Temple–Kato bounds from the top down for a particle on the 3-sphere

(a) A particle on the unit 3-sphere has H = −∇² + V with V = (1/2) cos θ (ħ²/2m = 1), where θ is the angle from a pole. E₀ < E₁ < … are its levels among functions of θ alone. Starting from a crude lower bound on E₂, enclose E₁ and then E₀.
(b) As in (a), with V = cos θ.
(c) As in (a), with V = 2 cos θ.

Bounds are rounded outwards (lower ones down, upper ones up), and energy variances are rounded up. Gaps and percentages come from the rounded numbers as printed.

(a) Here ∇²ψ = ψ″ + 2ψ′ cot θ, with weight sin²θ. With c = cos θ ∈ [−1, 1], V = c/2.

Without V, level n is n(n + 2). Since
  V + 1/2 = c/2 + 1/2 = (1/2)(c + 1) ≥ 0
min–max gives E₂ ≥ 8 − 1/2 = 15/2.

Write η for a state's mean energy and σ² for its variance. For χ = 1/15 + c − c²/10, (H − 3)χ = c/30 − c³/20. Averaging over the normalized measure, ⟨cⁿ⁺²⟩/⟨cⁿ⟩ = (n + 1)/(n + 4) and odd moments vanish, so ⟨c²⟩ = 1/4, ⟨c⁴⟩ = 1/8 and ⟨c⁶⟩ = 5/64. Then
  ‖χ‖² = ⟨c⁴/100 − c³/5 + 74c²/75 + 2c/15 + 1/225⟩ = 1/800 + 37/150 + 1/225 = 1817/7200
  (χ, (H − 3)χ) = ⟨c⁵/200 − c⁴/20 − c³/150 + c²/30 + c/450⟩ = −1/160 + 1/120 = 1/480
  ‖(H − 3)χ‖² = ⟨c⁶/400 − c⁴/300 + c²/900⟩ = 1/5120 − 1/2400 + 1/3600 = 13/230400
so η₁ = 3 + (1/480)/(1817/7200) = 5466/1817 and σ₁² = (13/230400)/(1817/7200) − (15/1817)² < 0.000156. As (H − E₁)(H − 15/2) ≥ 0, E₁ ≥ 5466/1817 − 0.000156/(15/2 − 5466/1817) > 3.008220.

Now E₁ ≥ 3 serves in Temple's inequality for the lowest level. For ψ = 1 − c/6 + c²/60, Hψ = c³/120 + c²/20 − 1/30. With the same moments,
  ‖ψ‖² = ⟨c⁴/3600 − c³/180 + 11c²/180 − c/3 + 1⟩ = 1/28800 + 11/720 + 1 = 3249/3200
  (ψ, Hψ) = ⟨c⁵/7200 − c⁴/1800 + 89c²/1800 + c/180 − 1/30⟩ = −1/14400 + 89/7200 − 1/30 = −101/4800
  ‖Hψ‖² = ⟨c⁶/14400 + c⁵/1200 + c⁴/400 − c³/1800 − c²/300 + 1/900⟩ = 1/184320 + 1/3200 − 1/1200 + 1/900 = 61/102400
so η = (−101/4800)/(3249/3200) = −202/9747 and σ² = (61/102400)/(3249/3200) − (202/9747)² < 0.000158. Thus E₀ ≥ −202/9747 − 0.000158/(3 + 202/9747) > −0.020777.

Since E₀ ≤ −202/9747, also (H + 202/9747)(H − E₁) ≥ 0, and χ gives Kato's E₁ ≤ 5466/1817 + 0.000156/(5466/1817 + 202/9747) < 3.008307.

So −0.020777 ≤ E₀ ≤ −0.020724, a gap of 0.011% of the zero-point energy (0.479). Numerically (uncertified) E₀ ≈ −0.0207438. On the same scale the lower bound misses it by 0.0069%, and the upper by 0.0041%. The interval 3.008220 ≤ E₁ ≤ 3.008307, around the numerical 3.0082425, is 0.0029% of the numerical spacing.

(b) With c = cos θ ∈ [−1, 1], V = c.

Without V, level n is n(n + 2). Since
  V + 1 = c + 1 ≥ 0
min–max gives E₂ ≥ 8 − 1 = 7.

For χ = 1/8 + c − c²/5, (H − 3)χ = −c³/5 + c/8 + 1/40. Averaging over the normalized measure, ⟨cⁿ⁺²⟩/⟨cⁿ⟩ = (n + 1)/(n + 4) and odd moments vanish, so ⟨c²⟩ = 1/4, ⟨c⁴⟩ = 1/8 and ⟨c⁶⟩ = 5/64. Then
  ‖χ‖² = ⟨c⁴/25 − 2c³/5 + 19c²/20 + c/4 + 1/64⟩ = 1/200 + 19/80 + 1/64 = 413/1600
  (χ, (H − 3)χ) = ⟨c⁵/25 − c⁴/5 − c³/20 + 3c²/25 + 13c/320 + 1/320⟩ = −1/40 + 3/100 + 1/320 = 13/1600
  ‖(H − 3)χ‖² = ⟨c⁶/25 − c⁴/20 − c³/100 + c²/64 + c/160 + 1/1600⟩ = 1/320 − 1/160 + 1/256 + 1/1600 = 9/6400
so η₁ = 3 + (13/1600)/(413/1600) = 1252/413 and σ₁² = (9/6400)/(413/1600) − (13/413)² < 0.00446. As (H − E₁)(H − 7) ≥ 0, E₁ ≥ 1252/413 − 0.00446/(7 − 1252/413) > 3.0303531.

Now E₁ ≥ 3 serves in Temple's inequality for the lowest level. For ψ = 1 − c/3 + c²/24, Hψ = c³/24 − 1/12. With the same moments,
  ‖ψ‖² = ⟨c⁴/576 − c³/36 + 7c²/36 − 2c/3 + 1⟩ = 1/4608 + 7/144 + 1 = 537/512
  (ψ, Hψ) = ⟨c⁵/576 − c⁴/72 + c³/24 − c²/288 + c/36 − 1/12⟩ = −1/576 − 1/1152 − 1/12 = −11/128
  ‖Hψ‖² = ⟨c⁶/576 − c³/144 + 1/144⟩ = 5/36864 + 1/144 = 29/4096
so η = (−11/128)/(537/512) = −44/537 and σ² = (29/4096)/(537/512) − (44/537)² < 0.0000369. Thus E₀ ≥ −44/537 − 0.0000369/(3 + 44/537) > −0.0819487.

Since E₀ ≤ −44/537, also (H + 44/537)(H − E₁) ≥ 0, and χ gives Kato's E₁ ≤ 1252/413 + 0.00446/(1252/413 + 44/537) < 3.0329096.

So −0.0819487 ≤ E₀ ≤ −0.0819366, a gap of 0.0013% of the zero-point energy (0.918). Numerically (uncertified) E₀ ≈ −0.08194182. On the same scale the lower bound misses it by 0.00075%, and the upper by 0.00057%. The interval 3.0303531 ≤ E₁ ≤ 3.0329096, around the numerical 3.03192199, is 0.082% of the numerical spacing. Note that η₁ ≈ 3.03147700 lies below E₁, so it is no upper bound.

(c) With c = cos θ ∈ [−1, 1], V = 2c.

Without V, level n is n(n + 2). Since
  V + 2 = 2c + 2 = 2(c + 1) ≥ 0
min–max gives E₂ ≥ 8 − 2 = 6.

For χ = 1/4 + c − c²/3, (H − 3)χ = −2c³/3 + c²/3 + c/2 − 1/12. Averaging over the normalized measure, ⟨cⁿ⁺²⟩/⟨cⁿ⟩ = (n + 1)/(n + 4) and odd moments vanish, so ⟨c²⟩ = 1/4, ⟨c⁴⟩ = 1/8 and ⟨c⁶⟩ = 5/64. Then
  ‖χ‖² = ⟨c⁴/9 − 2c³/3 + 5c²/6 + c/2 + 1/16⟩ = 1/72 + 5/24 + 1/16 = 41/144
  (χ, (H − 3)χ) = ⟨2c⁵/9 − 7c⁴/9 + 11c²/18 + c/24 − 1/48⟩ = −7/72 + 11/72 − 1/48 = 5/144
  ‖(H − 3)χ‖² = ⟨4c⁶/9 − 4c⁵/9 − 5c⁴/9 + 4c³/9 + 7c²/36 − c/12 + 1/144⟩ = 5/144 − 5/72 + 7/144 + 1/144 = 1/48
so η₁ = 3 + (5/144)/(41/144) = 128/41 and σ₁² = (1/48)/(41/144) − (5/41)² = 98/1681. As (H − E₁)(H − 6) ≥ 0, E₁ ≥ 128/41 − (98/1681)/(6 − 128/41) = 183/59 > 3.10169.

Now E₁ ≥ 3 serves in Temple's inequality for the lowest level. For ψ = 1 − 16c/25 + 4c²/25, Hψ = 8c³/25 + 2c/25 − 8/25. With the same moments,
  ‖ψ‖² = ⟨16c⁴/625 − 128c³/625 + 456c²/625 − 32c/25 + 1⟩ = 2/625 + 114/625 + 1 = 741/625
  (ψ, Hψ) = ⟨32c⁵/625 − 128c⁴/625 + 208c³/625 − 64c²/625 + 178c/625 − 8/25⟩ = −16/625 − 16/625 − 8/25 = −232/625
  ‖Hψ‖² = ⟨64c⁶/625 + 32c⁴/625 − 128c³/625 + 4c²/625 − 32c/625 + 64/625⟩ = 1/125 + 4/625 + 1/625 + 64/625 = 74/625
so η = (−232/625)/(741/625) = −232/741 and σ² = (74/625)/(741/625) − (232/741)² < 0.00184. Thus E₀ ≥ −232/741 − 0.00184/(3 + 232/741) > −0.31365.

Since E₀ ≤ −232/741, also (H + 232/741)(H − E₁) ≥ 0, and χ gives Kato's E₁ ≤ 128/41 + (98/1681)/(128/41 + 232/741) < 3.13893.

So −0.31365 ≤ E₀ ≤ −0.31309, a gap of 0.033% of the zero-point energy (1.69). Numerically (uncertified) E₀ ≈ −0.313280. On the same scale the lower bound misses it by 0.022%, and the upper by 0.011%. The interval 3.10169 ≤ E₁ ≤ 3.13893, around the numerical 3.113009, is 1.1% of the numerical spacing.